Delsarte–Yudin bounds for 69 particles on the sphere S⁴ with the exponential repulsion exp(−4r)

N = 69 classical particles lie on the unit sphere in ℝ⁵, and r is the chord between two. The energy E sums exp(−4r) over all 2346 pairs, and E₀ is its minimum.

Bounds are rounded outwards (lower ones down, upper ones up). Gaps come from the printed bounds, and shares of the gap are rounded so that they add up.

Write exp(−4r) as f(t), with t = x·y = 1 − r²/2. The zonal polynomials of S⁴ are P₁ = t, P₂ = (5t² − 1)/4, P₃ = (7t³ − 3t)/4, P₄ = (21t⁴ − 14t² + 1)/8, P₅ = (33t⁵ − 30t³ + 5t)/8, P₆ = (429t⁶ − 495t⁴ + 135t² − 5)/64, … By the addition theorem, each structure factor S_k = 1 + (2/69) Σ_pairs P_k(t) is a sum of squares. For h = Σ c_k P_k,
E = 2380.5 c₀ − 34.5 h(1) + Σ_pairs (f − h) + 34.5 Σ_(k≥1) c_k S_k,
so E₀ ≥ 2380.5 c₀ − 34.5 h(1) if h ≤ f and c₁, c₂, … ≥ 0.

Where should h touch f? The uniform moments are ⟨t^j⟩ = 0, 1/5, 0, 3/35, 0, 1/21, 0, … If S₁ to S_m vanished, a particle's 68 partners would have Σ t^j = 69⟨t^j⟩ − 1 = −1, 64/5, −1, 172/35, −1, 16/7, −1, … up to j = m. Rule m, the Gauss or Radau quadrature for these sums, puts w partners at each root t of a polynomial. As f's derivatives are nonnegative, its Hermite interpolant there is an h ≤ f. Each has c_k ≥ 0, and proves E₀ ≥ 34.5 Σ w f. The last column is the rule's own 1 + Σ w P_(m+1)(t), which no real configuration can make negative. All entries are calculated from the unrounded t and w.
m | polynomial | t (w) | f(t) | lower bound | S_(m+1)
1 | 68t + 1 | −0.015 (68) | 0.003352 | 7.8 | −16
2 | (t + 1)(335t − 59) | −1 (11.03), 0.176 (56.97) | 0.0003355, 0.005889 | 11.70 | −17
3 | 315t² + 20t − 59 | −0.466 (32.66), 0.402 (35.34) | 0.001061, 0.01260 | 16.56 | −6.4
4 | (t + 1)(413t² − 78t − 59) | −1 (3.13), −0.295 (37.56), 0.484 (27.31) | 0.0003355, 0.001600, 0.01719 | 18.30 | −6.1
5 | 343t³ + 70t² − 127t − 10 | −0.683 (13.8), −0.077 (34.3), 0.556 (19.9) | 0.0006493, 0.002823, 0.02307 | 19.488 | −2.0
6 | (t + 1)(819t³ + 7t² − 273t − 1) | −1 (0.97), −0.580 (17.59), −0.004 (31.54), 0.575 (17.89) | 0.0003355, 0.0008168, 0.003458, 0.02502 | 19.713 | 0.14
At m = 7, 399t⁴ + 420t³ − 126t² − 140t − 1 has a root outside (−1, 1). Rule 6 has S₈ = 6.0, S₉ = −0.096, S₁₀ = −0.74, S₁₁ = 0.084, S₁₂ = 2.3.

For an explicit h of degree 5, round the nodes to −0.7, −0.7, −0.1, −0.1, 0.55, 0.55 (doubled where h is tangent). Calculated unrounded and shown to 6 decimals, f's divided differences are
order 0: 0.000626, 0.000626, 0.002651, 0.002651, 0.022489, 0.022489
order 1: 0.001359, 0.003374, 0.007148, 0.03052, 0.094822
order 2: 0.003359, 0.006291, 0.035957, 0.098925
order 3: 0.004887, 0.023733, 0.096873
order 4: 0.015077, 0.058512
order 5: 0.034748
h = 0.000626 + 0.001359(t + 0.7) + 0.003359(t + 0.7)² + 0.004887(t + 0.7)²(t + 0.1) + 0.015077(t + 0.7)²(t + 0.1)² + 0.034748(t + 0.7)²(t + 0.1)²(t − 0.55)
= 0.003443 + 0.008858t + 0.011434t² + 0.025536t³ + 0.051562t⁴ + 0.034748t⁵
= 0.010149 + 0.028075 P₁ + 0.036647 P₂ + 0.032643 P₃ + 0.019643 P₄ + 0.008424 P₅.
Here f − h = (t + 0.7)²(t + 0.1)²(t − 0.55)² f⁽⁶⁾(ξ)/720 ≥ 0, h(1) = 0.13558 and E₀ ≥ 19.48.

Rule 6 violates S₉ ≥ 0. Linear programs go further, with h ≤ f proved in interval arithmetic.
degree | k > 6 held at S_k ≈ 0 | nearest shells t (w) with w ≥ 0.01, uncertified | lower bound | next S_k ≤ −0.002 (k ≤ 22) | seconds
9 | 9 | −0.579 (17.6), −0.003 (31.51), 0.575 (17.88) | 19.714 | S₁₀ = −0.83 | 0.06
10 | 10 | −0.273 (6.26), 0.023 (28.07), 0.577 (17.57) | 19.732 | S₁₁ = −0.35 | 0.06
11 | 9, 10, 11 | −0.183 (9.49), 0.043 (24.33), 0.578 (17.45) | 19.737 | S₁₅ = −0.11 | 0.06
15 | 9, 10, 11, 15 | −0.159 (10.29), 0.048 (23.12), 0.579 (17.43) | 19.738 | – | 0.07

The best of 1000 numerical descents has, numerically, 30 kinds of site, with t from −1 to 0.679. Its verified energy gives 19.738 ≤ E₀ ≤ 19.885. Random positions average 29.068, so the correlation energy (the amount that the upper bound saves) is 9.183. Relative to the correlation energy, the gap is 132% at degree 1, 89% at 2, 36% at 3, 17% at 4, 4.3% at 5, 1.9% at 6, 1.9% at 9, 1.7% at 10, 1.6% at 11 and 1.6% at 15.

Of the remaining gap of 0.147, Σ (f − h) supplies 51.6% (all shares are uncertified, and from unrounded values). Here the trial's pairs are assigned to the relaxed optimum's nearest shell in t:
r | partners, relaxed | partners, trial | share of gap
0.918 | 17.4 | 18.03 | 42.2%
1.380 | 23.1 | 20.75 | 3.7%
1.522 | 10.3 | 10.75 | 0.1%
1.712 | 1.17 | 7.3 | 0.1%
1.791 | 15.1 | 10.09 | 2.1%
1.998 | 0.92 | 1.07 | 3.4%
The S_k supply 48.4%, with 10.3% from those that the next table leaves out. Forbidding P_k at degree 15 adds the last column to the relative gap. A 0 means zero within the solvers' tolerance.
k | c_k | relaxed S_k | trial S_k | share of gap | loss
1 | 0.0295 | 0 | 1.3×10⁻⁶ | under 0.1% | 191%
2 | 0.0397 | 0 | 0.00027 | 0.3% | 116%
4 | 0.0252 | 0 | 0.0050 | 3.0% | 32%
5 | 0.0128 | 0 | 0.015 | 4.7% | 13%
6 | 0.00391 | 0 | 0.16 | 14.4% | 1.8%
7 | 0 | 0.50 | 1.2 | 0% | 0
8 | 0 | 5.3 | 3.4 | 0% | 0
9 | 0.000494 | 0 | 0.73 | 8.5% | 0.022%
10 | 0.00101 | 0 | 0.30 | 7.2% | 0.26%

No slack term can exceed the gap, so a ground state has every r ≥ 0.32 (by interval bounds on the last f − h; the trial's least is 0.801) and S₁ ≤ 0.147/(34.5c₁) ≤ 0.15, or |Σx| ≤ 3.3.